Ising model on the checkerboard lattice, with J₁, J₂, J₃, J₅ and J₅′

The infinite checkerboard lattice consists of the integer points (x, y) with x + y odd, with metric R² = x² + y². Only symmetries that also keep the grid of points with x and y both even count. Each site has a spin σ = ±1, and H = Σ J σᵢσⱼ, counting each pair once, with couplings labelled by symmetry class.

class | R² | example | pairs per site
1 | 2 | (1,0) to (0,1) | 2
2 | 4 | (−1,0) to (1,0) | 1
3 | 8 | (−1,0) to (1,2) | 2
5 | 16 | (−3,0) to (1,0) | 1
5′ | 16 | (0,1) to (4,1) | 1

Bound the ground-state energy per site, E₀, for (J₁, J₂, J₃, J₅, J₅′) = (10, 4, 1, −4, 8), (3, −1, 2, −1, 1), (4, 3, 2, 1, −1) and (10, −3, 4, 4, −1).

With spatial averages C = ⟨σᵢσⱼ⟩, the energy per site is E = 2J₁C₁ + J₂C₂ + 2J₃C₃ + J₅C₅ + J₅′C₅′. An inequality that holds in every state of a small cluster can be averaged over all the cluster's symmetry images. That makes it a linear constraint on these moments in any configuration, periodic or not. Below, a, b, c, … are the values on a cluster's sites, in order, and brackets give the classes of their pairs. Each step adds a constraint that the last optimum violates, and minimizes E again. The steps were picked from a wider search, with the final certificate known.

For (10, 4, 1, −4, 8), E = 20C₁ + 4C₂ + 2C₃ − 4C₅ + 8C₅′. Term by term, E ≥ −38 at the moments (C₁, C₂, C₃, C₅, C₅′) = (−1, −1, −1, 1, −1).
On the right triangle a (−1,0), b (1,0), c (0,1) [ac, bc in class 1; ab in 2], ⟨(a+b+c)²⟩ = 3 + 4C₁ + 2C₂ ≥ 1, as the sum is odd, so L₁ = 1 + 2C₁ + C₂ ≥ 0. It was −2 at the last optimum; now linear programming gives E ≥ −30 at (−1, 1, −1, 1, −1).
On the straight row a (0,−1), b (1,0), c (2,1) [ab, bc in 1; ac in 3], (a+b+c)² ≥ 1 gives L₂ = 1 + 2C₁ + C₃ ≥ 0. It was −2; now E ≥ −26 at (−1, 1, 1, 1, −1).
On (0,−1), (−2,1), (2,1) [ab, ac in 3; bc in 5′], (b+c−a)² ≥ 1 gives L₃ = 1 − 2C₃ + C₅′ ≥ 0. It was −2; now E ≥ −22 at (−1/2, 0, 0, 1, −1).
On the parallelogram a (3,0), b (−1,0), c (0,1), d (4,1) [bc, da in 1; ab in 5; cd in 5′], one of a = b, b ≠ c, c ≠ d, d ≠ a must fail. Their failure rates obey (1 − C₅)/2 + 2(1 + C₁)/2 + (1 + C₅′)/2 ≥ 1, or L₄ = 2 + 2C₁ − C₅ + C₅′ ≥ 0. It was −1; now E ≥ −18 at (−1/2, 0, 0, 0, −1).
On (1,0), (0,1), (4,1) [ab in 1; ac in a further class 4, with R² = 10; bc in 5′], (a+b+c)² ≥ 1 gives 1 + C₁ + C₅′ + C₄ ≥ 0. On a (0,−1), b (−1,0), c (1,0), d (3,0), e (0,1) [ab, ac, be, ce in 1; ae, bc, cd in 2; ad, de in 4; bd in 5], ⟨(a+b+c−d+e)²⟩ = 5 + 8C₁ + 2C₂ − 2C₅ − 4C₄ ≥ 1, so 2 + 4C₁ + C₂ − C₅ − 2C₄ ≥ 0. Adding these two with weights 2 and 1 cancels C₄ and leaves L₅ = 4 + 6C₁ + C₂ − C₅ + 2C₅′ ≥ 0. It was −1, but (0, −1, −1, 1, −1) still reaches −18.
On the sites of L₃, (a+b+c)² ≥ 1 gives L₆ = 1 + 2C₃ + C₅′ ≥ 0. It was −2; now E ≥ −16 at (0, −1, 0, 1, −1).
The certificate is E + 16 = 2L₁ + 2L₄ + 2L₅ + L₆ + (1 + C₅′), in which no term is negative. From above, a search of periodic cells suggests σ = −1 only at (−1,−2), (3,−2), (−2,−1), (4,−1), (1,0), (5,0), (0,1), (2,1), (1,2), (5,2), (−2,3), (4,3), (−1,4), (3,4), (0,5), (2,5), with periods (8,0), (0,8) (32-site 4×4 cell). Per cell 32 of 64, 32 of 32, 32 of 64, 0 of 32 and 32 of 32 pairs are antiparallel, which matches the optimum, so E₀ = −16.
Relative to the ordering energy (a uniformly random configuration’s energy minus this one’s), 16, the gap went 138%, 88%, 63%, 38%, 13%, 13%, 0, and dropping one constraint reopens it to 13% (L₅) or 13% (L₆). Dropping just L₁ or L₄ costs nothing. For general couplings the multipliers are 2J₂ − J₁ − J₅ on L₁, J₂ − J₁ − 2J₅ on L₄, J₁ − J₂ + J₅ on L₅, J₃ on L₆ and J₂ + J₅′ − J₁ − J₃ on (1 + C₅′). Varying J₅′ alone, the proof holds for J₅′ ≥ 7.

For (3, −1, 2, −1, 1), E = 6C₁ − C₂ + 4C₃ − C₅ + C₅′. With L₁ to L₆, E ≥ −17/3 at (−1/3, 1, −1/3, 1, −1/3).
On (−3,0), (1,0), (0,1) [bc in 1; ac in 4; ab in 5], (b+c−a)² ≥ 1 gives 1 + C₁ − C₅ − C₄ ≥ 0. On a (0,−1), b (−1,0), c (−2,1), d (2,1), e (1,2) [ab, bc, de in 1; ac, ad, be in 3; ae, bd, ce in 4; cd in 5′], ⟨(a+b+c+d+e)²⟩ = 5 + 6C₁ + 6C₃ + 2C₅′ + 6C₄ ≥ 1, so 2 + 3C₁ + 3C₃ + C₅′ + 3C₄ ≥ 0. Adding these two with weights 3 and 1 cancels C₄ and leaves L₇ = 5 + 6C₁ + 3C₃ − 3C₅ + C₅′ ≥ 0. It was −4/3; now E ≥ −37/7 at (−3/7, 1, −1/7, 3/7, −5/7).
On a (3,0), b (1,0), c (0,1), d (4,1) [bc, da in 1; ab in 2; cd in 5′], one of a = b, b ≠ c, c ≠ d, d ≠ a must fail. Their failure rates obey (1 − C₂)/2 + 2(1 + C₁)/2 + (1 + C₅′)/2 ≥ 1, or L₈ = 2 + 2C₁ − C₂ + C₅′ ≥ 0. It was −4/7; now E ≥ −47/9 at (−1/3, 1, −1/3, 5/9, −1/3).
On (−1,0), (1,0), (3,0) [ab, bc in 2; ac in 5], (a−b+c)² ≥ 1 gives L₉ = 1 − 2C₂ + C₅ ≥ 0. It was −4/9; now E ≥ −5 at (−3/8, 3/4, −1/4, 1/2, −1/2).
The certificate is E + 5 = (3/2)L₂ + (1/2)L₆ + (1/2)L₇ + (1/2)L₉. Take σ = −1 only at (1,0), (3,0), (0,1), (0,3), with periods (4,0), (0,4) (8-site 2×2 cell). Per cell 8 of 16, 0 of 8, 16 of 16, 0 of 8 and 0 of 8 pairs are antiparallel, and the moments are (0, 1, −1, 1, 1), so E₀ = −5.
Relative to the ordering energy, 5, the gap went 13%, 5.7%, 4.4%, 0, and dropping one constraint reopens it to 40% (L₂), 20% (L₆), 13% (L₇) or 4.4% (L₉). The simpler choice of σ = −1 only where x ≡ 1 mod 2 (2-site cell) has moments (−1, 1, 1, 1, 1), so the certificate's nonzero term is L₆ = 4, and it lies (1/2)·4 = 2 above the lower bound.

For (4, 3, 2, 1, −1), E = 8C₁ + 3C₂ + 4C₃ + C₅ − C₅′. With L₁ to L₉, E ≥ −9 at (0, −1, −1, −1, 1).
On the sites of L₉, (a+b+c)² ≥ 1 gives L₁₀ = 1 + 2C₂ + C₅ ≥ 0. It was −2; now E ≥ −7 at (0, −1, −1, 1, 1).
The certificate is E + 7 = L₁ + 3L₂ + L₁₀ + (1 + C₃) + (1 − C₅′). Take σ = −1 only at (1,0), (0,1), (2,1), (1,2), with periods (4,0), (0,4) (8-site 2×2 cell). Per cell 8 of 16, 8 of 8, 16 of 16, 0 of 8 and 0 of 8 pairs are antiparallel, which matches the optimum, so E₀ = −7.
Relative to the ordering energy, 7, the gap went 29%, 0, and dropping one constraint reopens it to 43% (L₂) or 29% (L₁₀). Dropping just L₁ costs nothing. As C₁ = (1/2)L₂ − (1/2)(1 + C₃), any configuration within ε of E₀ has −(1/2)ε ≤ C₁ ≤ (1/6)ε.

For (10, −3, 4, 4, −1), E = 20C₁ − 3C₂ + 8C₃ + 4C₅ − C₅′. With L₁ to L₁₀, E ≥ −15 at (−1/2, 0, 0, −1, 1).
On the parallelogram a (0,1), b (4,1), c (3,0), d (−1,0) [bc, da in 1; cd in 5; ab in 5′], one of a = b, b ≠ c, c ≠ d, d ≠ a must fail. Their failure rates obey (1 − C₅′)/2 + 2(1 + C₁)/2 + (1 + C₅)/2 ≥ 1, or L₁₁ = 2 + 2C₁ + C₅ − C₅′ ≥ 0. It was −1; now E ≥ −14 at (−1/2, 0, 0, −1, 0).
On (−3,0), (1,0), (0,1) [bc in 1; ac in 4; ab in 5], (a+b+c)² ≥ 1 gives 1 + C₁ + C₅ + C₄ ≥ 0. On a (0,−1), b (−1,0), c (−2,1), d (2,1), e (1,2) [ab, bc, de in 1; ac, ad, be in 3; ae, bd, ce in 4; cd in 5′], ⟨(a+b+c−d−e)²⟩ = 5 + 6C₁ − 2C₃ − 2C₅′ − 6C₄ ≥ 1, so 2 + 3C₁ − C₃ − C₅′ − 3C₄ ≥ 0. Adding these two with weights 3 and 1 cancels C₄ and leaves L₁₂ = 5 + 6C₁ − C₃ + 3C₅ − C₅′ ≥ 0. It was −1; now E ≥ −41/3 at (−1/3, 0, −1/3, −1, 1/3).
On a (0,−1), b (4,−1), c (1,0), d (3,0), e (2,1), f (1,2), g (3,2), k (0,3), l (4,3), add these lines, whose means follow the arrows:
  2(ac + bd + fk + gl) + ce + de + ef + eg → 12C₁
  cg + df → 2C₃
  3(ak + bl) → 6C₅
  −(ab + kl) → −2C₅′
  af + bg + ck + dl − (ad + bc + fl + gk) → 0, in class 4
Over 2⁹ states the least sum is −10, so L₁₃ = 5 + 6C₁ + C₃ + 3C₅ − C₅′ ≥ 0. It was −2/3; now E ≥ −53/4 at (−1/2, 1/4, 0, −1/2, 1/2).
The certificate is E + 53/4 = (15/2)L₂ + (3/2)L₉ + (1/4)L₁₁ + (1/8)L₁₂ + (5/8)L₁₃. Take σ = −1 only at (1,−2), (3,−2), (−2,−1), (0,−1), (4,−1), (1,0), (3,0), (−2,1), (0,1), (4,1), (1,2), (3,2), (−1,4), (1,4), (3,4), (5,4), with periods (8,0), (0,8) (32-site 4×4 cell). Per cell 48 of 64, 12 of 32, 32 of 64, 24 of 32 and 8 of 32 pairs are antiparallel, which matches the optimum, so E₀ = −53/4.
Relative to the ordering energy, 53/4, the gap went 13%, 5.7%, 3.1%, 0, and dropping one constraint reopens it to 55% (L₂), 21% (L₉), 0.63% (L₁₁), 0.63% (L₁₂) or 3.1% (L₁₃). For general couplings the multipliers are (2J₁ − J₂ − 2J₅)/2 on L₂, −J₂/2 on L₉, (−J₂ − 2J₅ − 6J₅′)/4 on L₁₁, (4J₁ − J₂ − 8J₃ − 2J₅ + 2J₅′)/8 on L₁₂ and (3J₂ + 8J₃ + 6J₅ + 2J₅′ − 4J₁)/8 on L₁₃. Varying J₅ alone, the proof holds for 19/6 ≤ J₅ ≤ 9/2. Below 19/6 the structure is beaten by σ = −1 only where x ≡ 1 mod 2 (2-site cell), with moments (−1, 1, 1, 1, 1). Above 9/2 it is beaten by σ = −1 only where 3x + y ≡ 1, 3 mod 8 (8-site cell), with moments (−1/2, 0, 0, −1, −1).

The searches whose results were kept took 0.4 s.